A one-dimensional mixture of three Bose gases with contact repulsion

Spinless particles fill an infinite line, with ħ = 1, total density 1 and pair potentials λc δ(x − x′). We bound the ground-state energy per particle, E, at λ = 0.05, 0.2, 0.5 and 10.

Species | Density | Mass | c with A | c with B | c with C
A (boson) | 0.3 | 1 | 2 | 1 | 1
B (boson) | 0.4 | 1 | 1 | 8 | 1
C (boson) | 0.3 | 1 | 1 | 1 | 3

Bounds on E and e(γ) are rounded outwards (lower ones down, upper ones up). Gaps come from the printed numbers.

A Lieb–Liniger gas of density n, inverse mass μ and coupling g has the energy density μn³e(γ)/2, with γ = g/(μn). Here e rises from γ at weak coupling to π²/3, and is enclosed from its integral equation, at the unrounded γ. The lowest state of any symmetry is bosonic, so this is a lower bound for any set of species that share μ and g. Split H into such pieces, where the μ's of those that hold a species add to at most its 1/mass, and the g's of those that hold a pair to at most its λc. The pieces' energies add to a lower bound.

λ | Piece | n | μ | g | γ | e(γ) ≥ | Energy
0.05 | ABC | 1 | 0.27 | 0.05 | 0.185 | 0.15357 | 0.020732
0.05 | A | 0.3 | 0.73 | 0.05 | 0.228 | 0.18537 | 0.001827
0.05 | B | 0.4 | 0.73 | 0.35 | 1.20 | 0.73271 | 0.017116
0.05 | C | 0.3 | 0.73 | 0.1 | 0.457 | 0.33904 | 0.003341
So E ≥ 0.04301.
0.2 | ABC | 1 | 0.34 | 0.2 | 0.588 | 0.4189 | 0.07121
0.2 | A | 0.3 | 0.66 | 0.2 | 1.01 | 0.6440 | 0.00574
0.2 | B | 0.4 | 0.66 | 1.4 | 5.30 | 1.817 | 0.03838
0.2 | C | 0.3 | 0.66 | 0.4 | 2.02 | 1.057 | 0.00942
So E ≥ 0.1247.
0.5 | ABC | 1 | 0.45 | 0.5 | 1.11 | 0.6923 | 0.1558
0.5 | A | 0.3 | 0.55 | 0.5 | 3.03 | 1.359 | 0.0101
0.5 | B | 0.4 | 0.55 | 3.5 | 15.9 | 2.605 | 0.0458
0.5 | C | 0.3 | 0.55 | 1 | 6.06 | 1.926 | 0.0143
So E ≥ 0.226.
10 | ABC | 1 | 1 | 10 | 10.0 | 2.310 | 1.1550
So E ≥ 1.155. Unused coupling: AA 10, BB 70, CC 20.

From above, a group of species shares one Lieb–Liniger wavefunction, with μ averaged over its particles and g over its pairs. Groups that overlap are independent, and add the mean field λc n n′ for each two of their species.

λ | Group | n | μ | g | γ | e(γ) ≤ | Energy
0.05 | A | 0.3 | 1 | 0.1 | 0.333 | 0.2589 | 0.003495
0.05 | B | 0.4 | 1 | 0.4 | 1.00 | 0.6393 | 0.020458
0.05 | C | 0.3 | 1 | 0.15 | 0.500 | 0.3660 | 0.004941
Mean field adds 0.016500, so E ≤ 0.04540.
0.2 | A | 0.3 | 1 | 0.4 | 1.33 | 0.79245 | 0.01070
0.2 | B | 0.4 | 1 | 1.6 | 4.00 | 1.5845 | 0.05070
0.2 | C | 0.3 | 1 | 0.6 | 2.00 | 1.0504 | 0.01418
Mean field adds 0.06600, so E ≤ 0.1416.
0.5 | A | 0.3 | 1 | 1 | 3.33 | 1.436 | 0.0194
0.5 | B | 0.4 | 1 | 4 | 10.0 | 2.311 | 0.0740
0.5 | C | 0.3 | 1 | 1.5 | 5.00 | 1.769 | 0.0239
Mean field adds 0.1650, so E ≤ 0.283.
10 | ABC | 1 | 1 | 23.9 | 23.9 | 2.805 | 1.4025
So E ≤ 1.403.

Method | λ = 0.05 | λ = 0.2 | λ = 0.5 | λ = 10
E ≥, pieces of one species (0.02 s per λ) | 0.02888 | 0.0755 | 0.117 | 0.187
E ≥, pieces of up to two species (0.06 s) | 0.04253 | 0.1210 | 0.212 | 0.651
E ≥, pieces of up to three species (0.07 s) | 0.04301 | 0.1247 | 0.226 | 1.155
E ≤, all independent | 0.04540 | 0.1416 | 0.283 | 3.488
E ≤, one group | 0.05145 | 0.1763 | 0.366 | 1.403
E ≤, all apart | 0.08511 | 0.2677 | 0.508 | 1.466
E ≤, best grouping | 0.04540 | 0.1416 | 0.283 | 1.403
best gap/upper bound | 5.3% | 12% | 20% | 18%